Spin-3/2 Ising model on the triangles-in-kagome lattice, with J₁, J₁′ and D

The infinite triangles-in-kagome lattice has sites (2,0), (0,2), (2,2) of type A and (−1,−1), (2,−1), (1,1), (2,1), (−1,2), (1,2) of type B, repeated with periods (4,0) and (0,4), with metric R² = x² + xy + y². Each site has a doubled spin S = ±1 or ±3, and H = Σ J SᵢSⱼ + Σ D Sᵢ², counting each pair once, with couplings labelled by symmetry class.

class | R² | example | pairs per site
1 | 1 | (2,0) to (1,1), A–B | 4/3
1′ | 1 | (1,1) to (2,1), B–B | 2/3

Bound the ground-state energy per site, E₀, for (J₁, J₁′, D) = (10, 11, 1), (4, 3, 2) and (−3, 2, 2).

With spatial averages Q = ⟨S²⟩ and C = ⟨SᵢSⱼ⟩, the energy per site is E = (4/3)J₁C₁ + (2/3)J₁′C₁′ + (1/3)DQ_A + (2/3)DQ_B. An inequality that holds in every state of a small cluster can be averaged over all the cluster's symmetry images. That makes it a linear constraint on these moments in any configuration, periodic or not. Below, a, b, c, … are the values on a cluster's sites, in order, and brackets give the classes of their pairs. Each step adds a constraint that the last optimum violates, and minimizes E again. The steps were picked from a wider search, with the final certificate known.

For (10, 11, 1), E = (1/3)Q_A + (2/3)Q_B + (40/3)C₁ + (22/3)C₁′. Term by term, E ≥ −185 at the moments (Q_A, Q_B, C₁, C₁′) = (1, 1, −9, −9).
On the pair a (2,0), b (1,1) [types AB; in class 1], L₁ = ⟨(a+b)²⟩ = Q_A + Q_B + 2C₁ ≥ 0. It was −16 at the last optimum; now linear programming gives E ≥ −177 at (9, 9, −9, −9).
On the equilateral triangle a (2,0), b (1,1), c (2,1) [types ABB; ab, ac in class 1; bc in 1′], ⟨(a+b+c)²⟩ = Q_A + 2Q_B + 4C₁ + 2C₁′ ≥ 1, as the sum is odd, so L₂ = −1 + Q_A + 2Q_B + 4C₁ + 2C₁′ ≥ 0. It was −28; now E ≥ −251/3 at (9, 9, −2, −9).
On (1,1), (2,1), (1,2) [types BBB; all pairs in class 1′], (a+b+c)² ≥ 1 gives L₃ = −1 + 3Q_B + 6C₁′ ≥ 0. It was −28; now E ≥ −725/9 at (9, 9, −13/3, −13/3).
On the sites of L₂, ab + ac + bc ≥ −9 in all 4³ states, so L₄ = 9 + 2C₁ + C₁′ ≥ 0. It was −4; now E ≥ −509/9 at (1, 9, −7/3, −13/3).
On the sites of L₃, ab + ac + bc ≥ −9 in all 4³ states, so L₅ = 3 + C₁′ ≥ 0. It was −4/3; now E ≥ −167/3 at (1, 9, −3, −3).
The certificate is E + 167/3 = (1/3)L₂ + 6L₄ + (2/3)L₅, in which no term is negative. From above, a search of periodic cells suggests S = −3 at (2,0), (1,2), (3,2); S = +3 at (1,1), (2,2), (3,3); otherwise S = +1, with periods (4,0), (0,4) (9-site cell). Per cell SᵢSⱼ sums to −36 over 12 and −18 over 6 pairs, and the moments are (19/3, 19/3, −3, −3), so E₀ = −167/3.
Relative to the ordering energy (a uniformly random configuration’s energy minus this one’s), 5 + 167/3 = 182/3, the gap went 213%, 200%, 46%, 41%, 1.5%, 0, and dropping one constraint reopens it to 3.4% (L₂), 40% (L₄) or 1.5% (L₅). In this structure (0,2), (2,1) and (2,3) and their periodic copies can each change at no cost, and no two share a term, so the residual entropy is at least (1/3) ln 2 per site.

For (4, 3, 2), E = (2/3)Q_A + (4/3)Q_B + (16/3)C₁ + 2C₁′. With L₁ to L₅, E ≥ −44/3 at (9, 5, −7, 5).
On the sites of L₂, (3a+2b+2c)² ≥ 1 gives L₆ = −1 + 9Q_A + 8Q_B + 24C₁ + 8C₁′ ≥ 0. It was −8; now E ≥ −40/3 at (9, 5, −6, 3).
On a (2,0), b (1,1), c (2,1), d (0,2), e (1,2) [types ABBAB], add these lines, whose means follow the arrows:
  4(a² + d²) → 8Q_A
  10b² + c² + e² → 12Q_B
  14(ab + bd) + 10(ac + de) → 48C₁
  8(bc + be) + 2ce → 18C₁′
Over 4⁵ states the least sum is −98, so L₇ = 49 + 4Q_A + 6Q_B + 24C₁ + 9C₁′ ≥ 0. It was −2; now E ≥ −116/9 at (9, 13/3, −6, 11/3).
The certificate is E + 116/9 = (2/9)L₇ + (2/9)(9 − Q_A). Take S = +1 at (2,1), (2,3); S = −3 at (2,0), (0,2), (2,2); otherwise S = +3, with periods (4,0), (0,4) (9-site cell). Per cell SᵢSⱼ sums to −84 over 12 and 30 over 6 pairs, and the moments are (9, 19/3, −7, 5), so E₀ = −116/9.
Relative to the ordering energy, 10 + 116/9 = 206/9, the gap went 7.8%, 1.9%, 0, and dropping one constraint reopens it to 1.9% (L₇).

For (−3, 2, 2), E = (2/3)Q_A + (4/3)Q_B − 4C₁ + (4/3)C₁′. With L₁ to L₇, E ≥ −310/9 at (1, 1, 9, −1/3).
On the sites of L₁, L₈ = ⟨(a−b)²⟩ = Q_A + Q_B − 2C₁ ≥ 0. It was −16; now E ≥ −22 at (9, 9, 9, −3).
On the sites of L₂, (2b+2c−3a)² ≥ 1 gives L₉ = −1 + 9Q_A + 8Q_B − 24C₁ + 8C₁′ ≥ 0. It was −88; now E ≥ −22/3 at (9, 1, 5, 4).
On the sites of L₁, a² + 3b² − 4ab ≥ 0 in all 4² states, so L₁₀ = Q_A + 3Q_B − 4C₁ ≥ 0. It was −8, but (9, 41/21, 26/7, −17/21) still reaches −22/3.
On the sites of L₂, (b+c−a)² ≥ 1 gives L₁₁ = −1 + Q_A + 2Q_B − 4C₁ + 2C₁′ ≥ 0. It was −32/7, but (9, 5, 6, 3) still reaches −22/3.
On a (2,0), b (1,1), c (2,1), d (0,2), e (1,2), f (2,2) [types ABBABA], add:
  3(a² + d² + f²) → 9Q_A
  4(b² + c² + e²) → 12Q_B
  −6(ab + ac + bd + cf + de + ef) → −36C₁
  5(bc + be + ce) → 15C₁′
Over 4⁶ states the least sum is −20, so L₁₂ = 20 + 9Q_A + 12Q_B − 36C₁ + 15C₁′ ≥ 0. It was −10, but (9, 23/3, 8, 19/3) still reaches −22/3.
On the sites of L₂, −ab − ac + bc ≥ −9 in all 4³ states, so L₁₃ = 9 − 2C₁ + C₁′ ≥ 0. It was −2/3; now E ≥ −62/9 at (127/15, 103/15, 109/15, 83/15).
The certificate is E + 62/9 = (4/15)L₁₀ + (2/45)L₁₂ + (2/3)L₁₃. Take S = +1 where x − y ≡ 3 mod 4; otherwise S = +3 (9-site cell). Per cell SᵢSⱼ sums to 84 over 12 and 30 over 6 pairs, and the moments are (9, 19/3, 7, 5), so E₀ = −62/9.
Relative to the ordering energy, 10 + 62/9 = 152/9, the gap went 163%, 89%, 2.6%, 2.6%, 2.6%, 2.6%, 0, and dropping one constraint reopens it to 2.6% (L₁₀), 2.6% (L₁₂) or 2.6% (L₁₃).

The searches whose results were kept took 0.2 s.